7 repelling beads joined by 7 springs

Classical beads a to g move in three dimensions. Each of the springs ab, bc, cd, ce, cg, de, ef has the energy r²/2, and each of the 21 pairs of beads adds −ln r, r being their distance. Springs can cross. Enclose the lowest energy E₀.

Bounds are rounded outwards (lower ones down, upper ones up), the best c down, and energies in other dimensions up. Gaps come from the printed bounds.

For any w > 0, −ln r ≥ m(w) − wr²/2 with m = (1 + ln w)/2, and equality at w = 1/r². Giving each pair a weight w leaves Σ m(w) plus a quadratic form in the positions, with the matrix Ω = L − L(w), where L is the springs' graph Laplacian and L(w) that of the weights. So Ω ⪰ 0 proves E₀ ≥ Σ m(w).

Equal weights. The degrees are 1, 2, 4, 2, 3, 1, 1, and det(λ − L) = λ(λ³ − 7λ² + 10λ − 3)(λ³ − 7λ² + 14λ − 7). Its lowest nonzero root, 0.4116, must cover the eigenvalue 7w of L(w), so w = 0.0588 and E₀ ≥ −19.26.

Paths. There are 7, 8, 5, 1 pairs at graph distances D = 1, 2, 3, 4. Try w = c/D². By Cauchy–Schwarz a pair's r² is at most D times the sum of r² along a shortest path, so it loads each spring there by c/D, shared equally among such paths. The loads, divided by c, are
bc: 1 + 4/2 + 4/3 + 1/4 = 4.5833
ce: 1 + 3/2 + 3/3 + 1/4 = 3.75
cg: 1 + 3/2 + 2/3 = 3.1667
ef: 1 + 2/2 + 2/3 + 1/4 = 2.9167
ab: 1 + 1/2 + 3/3 + 1/4 = 2.75
cd: 1 + 2/2 + 1/3 = 2.3333
de: 1 + 1/2 = 1.5
Loads up to 1 keep Ω ⪰ 0, so c ≈ 0.2182. The unrounded c gives m ≈ −0.2612, −0.9544, −1.3598, −1.6475 and E₀ ≥ −17.92. Testing Ω directly allows c = 0.3034, for −14.45.

Free weights. E is convex in the Gram matrix of the beads, so its minimum in 6 dimensions is easy to find, and its unrounded distances give the best w, here rounded down.
pairs | D | r | w | m
ab | 1 | 1.591 | 0.394 | 0.0343
bc | 1 | 2.341 | 0.182 | −0.3519
cd | 1 | 1.306 | 0.586 | 0.2328
ce | 1 | 2.129 | 0.22 | −0.2571
cg | 1 | 1.646 | 0.369 | 0.0015
de | 1 | 1.067 | 0.877 | 0.4344
ef | 1 | 1.704 | 0.344 | −0.0336
ac | 2 | 3.932 | 0.0646 | −0.8698
bd | 2 | 3.370 | 0.088 | −0.7152
be | 2 | 4.339 | 0.0531 | −0.9678
bg | 2 | 2.936 | 0.115 | −0.5814
cf | 2 | 3.828 | 0.0682 | −0.8427
df | 2 | 2.715 | 0.135 | −0.5012
dg | 2 | 2.700 | 0.137 | −0.4939
eg | 2 | 3.182 | 0.0987 | −0.6578
ad | 3 | 4.921 | 0.0412 | −1.0947
ae | 3 | 5.902 | 0.0287 | −1.2754
ag | 3 | 4.340 | 0.053 | −0.9687
bf | 3 | 6.019 | 0.0276 | −1.2950
fg | 3 | 4.704 | 0.0451 | −1.0494
af | 4 | 7.564 | 0.0174 | −1.5256
Ω has the diagonal 0.401, 1.14, 2.51, 0.136, 1.379, 0.363, 0.182, and exact elimination finds only the positive pivots 0.401, 0.225, 0.190, 0.01, 0.02, 0.0007. So E₀ ≥ −12.779. Weights of 14 digits (<0.01 s) give −12.757506, and with the best of 150 descents in 3D,
−12.757506 ≤ E₀ ≤ −12.757505.

Relative to the spring energy, which the virial theorem fixes at 10.5, the gap is 62% with equal weights, 49% with paths, 16% with the best c and under 0.0001% with free weights. The relaxed optimum spans 3 dimensions (numerically), with Σx² = 39.2, 4.62, 0.151 along its principal axes. The best energies found in 1D (−12.0625) and in 2D (−12.7570) obey the same bound.